Ground-state positivity for an Ising model with transverse fields on some sites on a triangle with a tail

Each site has a spin ½ with Pauli matrices X, Y, Z, and a string is a product of these. Without a trial state, bound ⟨O⟩ from below in every ground state, for
  (a) H = −3Z₁Z₂ − 3Z₁Z₃ − 3Z₂Z₃ − 3Z₃Z₄ − 4X₃ − 4X₄
    O = Z₃Z₄
  (b) H = −Z₁Z₂ − Z₁Z₃ − Z₂Z₃ + 3Z₃Z₄ − X₂ − 3X₃ − 3X₄
    O = −Z₃Z₄
  (c) H = −3Z₁Z₂ − 3Z₁Z₃ − 3Z₂Z₃ + Z₃Z₄ − X₁ − 2X₂ − X₄
    O = Z₁Z₃

Lower bounds are rounded down. Percentages come from the rounded numbers as printed.

(a) No operator A can lower a ground state's energy E₀, so ⟨A†[H, A]⟩ = ⟨A†(H − E₀)A⟩ ≥ 0. Write Re for the Hermitian part. Squares have nonnegative means in any state. Take
  A₁ = 3X₄ + iZ₃Y₄
    [H, A₁] = −18iZ₃Y₄ − 6X₄ − 8Y₃Y₄ + 8Z₃Z₄
    Re(A₁†[H, A₁]) = −36 + 60Z₃Z₄ + 8X₃ + 8X₄
  A₂ = 2 − Z₃Z₄ − X₃ − X₄
    A₂² = 7 − 4Z₃Z₄ − 4X₃ − 4X₄ + 2X₃X₄
Let W = 3Re(A₁†[H, A₁]) + 5A₂², and compare it with O term by term:
operator | coefficient in W | in 160·O
Z₃Z₄ | 3·60 + 5·(−4) = 160 | 160
X₃ | 3·8 + 5·(−4) = 4 | 0
X₄ | 3·8 + 5·(−4) = 4 | 0
X₃X₄ | 5·2 = 10 | 0
1 | 3·(−36) + 5·7 = −73 | 0
So 160·O = W + 73 − 4X₃ − 4X₄ − 10X₃X₄. As ⟨W⟩ ≥ 0 and no string's mean exceeds 1 in size, ⟨O⟩ ≥ (73 − 4 − 4 − 10)/160 = 11/32 ≥ 0.3437.

Numerically (uncertified) the least mean is 0.513, of which the bound proves 67%.

(b) Take
  A₁ = 2X₄ − iZ₃Y₄
    [H, A₁] = 12iZ₃Y₄ − 6X₄ + 6Y₃Y₄ − 6Z₃Z₄
    Re(A₁†[H, A₁]) = −24 − 30Z₃Z₄ + 6X₃ + 6X₄
  A₂ = 9Y₃ + 4iX₃Z₄ + 4iZ₃ − 4Y₃X₄
    A₂†A₂ = 129 + 72Z₃Z₄ − 72X₃ − 72X₄ + 32X₃X₄
Let W = 12Re(A₁†[H, A₁]) + A₂†A₂:
operator | in W | in 288·O
Z₃Z₄ | 12·(−30) + 72 = −288 | −288
X₃ | 12·6 − 72 = 0 | 0
X₄ | 12·6 − 72 = 0 | 0
X₃X₄ | 32 | 0
1 | 12·(−24) + 129 = −159 | 0
So 288·O = W + 159 − 32X₃X₄. Thus ⟨O⟩ ≥ (159 − 32)/288 = 127/288 ≥ 0.4409.

Numerically the least mean is 0.521, of which the bound proves 85%.

(c) Take
  A₁ = Y₁ − iX₁Z₃
    [H, A₁] = 6iX₁Z₂ − 6Y₁Z₂Z₃ + 6iX₁Z₃ − 6Y₁ − 2iZ₁
    Re(A₁†[H, A₁]) = −12 + 12Z₁Z₂ − 12Z₂Z₃ + 12Z₁Z₃ + 2X₁
  A₂ = X₃ + iZ₁Y₃
    [H, A₂] = −6Z₁Z₂X₃ − 6iZ₂Y₃ − 6iZ₁Y₃ − 6X₃ + 2iY₃Z₄ + 2Z₁X₃Z₄ − 2Y₁Y₃
    Re(A₂†[H, A₂]) = −12 − 12Z₁Z₂ + 12Z₂Z₃ + 12Z₁Z₃ − 4Z₃Z₄ + 4Z₁Z₄ + 2X₁
  A₃ = 9 − 7Z₁Z₃ + 2Z₃Z₄ − 9X₁ − 3Z₁Z₄ − 6iY₁Z₃
    A₃†A₃ = 260 − 246Z₁Z₃ + 78Z₃Z₄ − 78X₁ − 82Z₁Z₄
Let W = 81Re(A₁†[H, A₁]) + 81Re(A₂†[H, A₂]) + 4A₃†A₃:
operator | in W | in 960·O
Z₁Z₃ | 81·12 + 81·12 + 4·(−246) = 960 | 960
Z₁Z₂ | 81·12 + 81·(−12) = 0 | 0
Z₂Z₃ | 81·(−12) + 81·12 = 0 | 0
X₁ | 81·2 + 81·2 + 4·(−78) = 12 | 0
Z₃Z₄ | 81·(−4) + 4·78 = −12 | 0
Z₁Z₄ | 81·4 + 4·(−82) = −4 | 0
1 | 81·(−12) + 81·(−12) + 4·260 = −904 | 0
So 960·O = W + 904 − 12X₁ + 12Z₃Z₄ + 4Z₁Z₄. Thus ⟨O⟩ ≥ (904 − 12 − 12 − 4)/960 = 0.9125.

Numerically the least mean is 0.985, of which the bound proves 93%.